Which solvable potential comes closest to the log-cosh potential?

In the continuum in three dimensions, H = −∇² + V(r) (ħ = 1, mass ½), with V(r) = 20 ln(cosh(r)). With n radial nodes, bound the levels (n = 0, ℓ = 0), (n = 0, ℓ = 2), (n = 1, ℓ = 1) and (n = 2, ℓ = 0) by pointwise comparison with solvable potentials. Errors, in brackets, are relative to the kinetic energy.

Bounds are rounded outwards (lower ones down, upper ones up). Errors and the gap come from the printed numbers.

Let U be V plus the centrifugal term. If U − W ≥ c everywhere, min–max puts each level above c plus W's level, and U − W ≤ c puts it below. Each c is proved in interval arithmetic, for rounded parameters. Only some of the forms tried are listed. On each side the last is the best, leaving aside any that barely improves on a simpler one. Errors are measured from the middle of the node count's interval.

For n = 0, ℓ = 0, U = 20 ln(cosh(r)), and a validated node count gives 8.9398 < E < 8.9399, with a kinetic energy near 4.23.
- The Coulomb form, W = s(s − 1)/r² − b/r, has the level −b²/(2n + 2s)². With s = 1 and b = 3.49: W = −3.49/r and U − W ≥ 9.207, tightest at r ≈ 0.58. Adding −(3.49/2)² ≈ −3.045 gives E ≥ 6.16 (66%).
- The Pöschl–Teller form, W = α²s(s − 1)/sinh²(αr) − α²b(b + 1) sech²(αr), has the level −α²(b − s − 2n)² if b > s + 2n. With α = 0.44, s = 1 and b = 15.7: W = −50.759984 sech²(0.44r) and U − W ≥ 50.7452, tightest at r ≈ 1.1. Adding −(0.44·14.7)² ≈ −41.8350 gives E ≥ 8.910 (0.71%).
- From below, the search found no gain from moving s away from 1 in the Coulomb form.
- The oscillator form, W = s(s − 1)/r² + b²r², has the level b(4n + 2s + 1). With s = 1 and b = 2.93: W = 8.5849r² and U − W ≤ 0.34, tightest at r ≈ 0.71. Adding 2.93·3 ≈ 8.790 gives E ≤ 9.13 (4.5%).
- From above, the search found no gain from moving s away from 1 in the oscillator form.
The gap is 5.2%. This is how far the two best curves lie from U:
r | 0.18 | 0.37 | 0.64 | 0.97 | 1.3
probability inside r | 2% | 15% | 49% | 85% | 97%
Pöschl–Teller, below | 0.020 | 0.032 | 0.037 | 0.008 | 0.026
oscillator, above | 0.296 | 0.176 | 0.013 | 0.195 | 1.279

For n = 0, ℓ = 2, U = 20 ln(cosh(r)) + 6/r², and a validated node count gives 19.9636 < E < 19.9637, with a kinetic energy near 9.08.
- Coulomb, with s = 3 and b = 17.3: W = 6/r² − 17.3/r and U − W ≥ 25.923, tightest at r ≈ 1.1. Adding −(17.3/6)² ≈ −8.314 gives E ≥ 17.60 (26%).
- Pöschl–Teller, with α = 0.39, s = 2.98 and b = 19.4: W = 0.89745084/sinh²(0.39r) − 60.195096 sech²(0.39r) and U − W ≥ 60.9454, tightest at r ≈ 1.4. Adding −(0.39·16.42)² ≈ −41.0087 gives E ≥ 19.936 (0.30%).
- Oscillator, with s = 3 and b = 2.67: W = 6/r² + 7.1289r² and U − W ≤ 1.621, tightest at r ≈ 1.1. Adding 2.67·7 ≈ 18.690 gives E ≤ 20.32 (3.9%).
- The trigonometric Rosen–Morse form, W = s(s − 1)α²/sin²(αr) − bα cot(αr), has the level −b²/(2n + 2s)² + α²(n + s)² inside a wall at π/α. With α = 0.99, s = 3.93 and b = 17.4: W = 11.28575349/sin²(0.99r) − 17.226 cot(0.99r) and U − W ≤ 9.919, tightest at r ≈ 0.77 and 1.4. Adding 3.8907² − (17.4/7.86)² ≈ 10.237 gives E ≤ 20.16 (2.2%).

For n = 1, ℓ = 1, U = 20 ln(cosh(r)) + 2/r², and a validated node count gives 24.6546 < E < 24.6547, with a kinetic energy near 10.9.
- Coulomb, with s = 2 and b = 17.2: W = 2/r² − 17.2/r and U − W ≥ 25.82, tightest at r ≈ 1.0. Adding −(17.2/6)² ≈ −8.22 gives E ≥ 17.6 (65%).
- Pöschl–Teller, with α = 0.37, s = 1.98 and b = 21.4: W = 0.26564076/sinh²(0.37r) − 65.624384 sech²(0.37r) and U − W ≥ 66.134, tightest at r ≈ 1.7. Adding −(0.37·17.42)² ≈ −41.5432 gives E ≥ 24.590 (0.59%).
- Oscillator, with s = 2 and b = 2.56: W = 2/r² + 6.5536r² and U − W ≤ 2.497, tightest at r ≈ 1.3. Adding 2.56·9 ≈ 23.040 gives E ≤ 25.54 (8.1%).
- Trigonometric Rosen–Morse, with α = 1, s = 3 and b = 15.8: W = 6/sin²(r) − 15.8 cot(r) and U − W ≤ 13.334, tightest at r ≈ 0.55 and 1.7. Adding 4² − (15.8/8)² ≈ 12.099 gives E ≤ 25.44 (7.2%).

For n = 2, ℓ = 0, U = 20 ln(cosh(r)), and a validated node count gives 29.246 < E < 29.247, with a kinetic energy near 12.6.
- Pöschl–Teller, with α = 0.36, s = 0.99 and b = 22.6: W = −0.00128304/sinh²(0.36r) − 69.123456 sech²(0.36r) and U − W ≥ 69.306, tightest at r ≈ 0.33 and 1.9. Adding −(0.36·17.61)² ≈ −40.191 gives E ≥ 29.11 (1.1%).
- Trigonometric Rosen–Morse, with α = 1.1, s = 1.89 and b = 10.5: W = 2.035341/sin²(1.1r) − 11.55 cot(1.1r) and U − W ≤ 15.34, tightest at r ≈ 0.33 and 1.9. Adding 4.279² − (10.5/7.78)² ≈ 16.49 gives E ≤ 31.9 (21%).
- Oscillator, with s = 1 and b = 2.46: W = 6.0516r² and U − W ≤ 3.5, tightest at r ≈ 1.5. Adding 2.46·11 ≈ 27.06 gives E ≤ 30.6 (11%).

By these comparisons, the step from (n = 0, ℓ = 2) up to (n = 1, ℓ = 1) is between 4.4 and 5.6, which proves their order.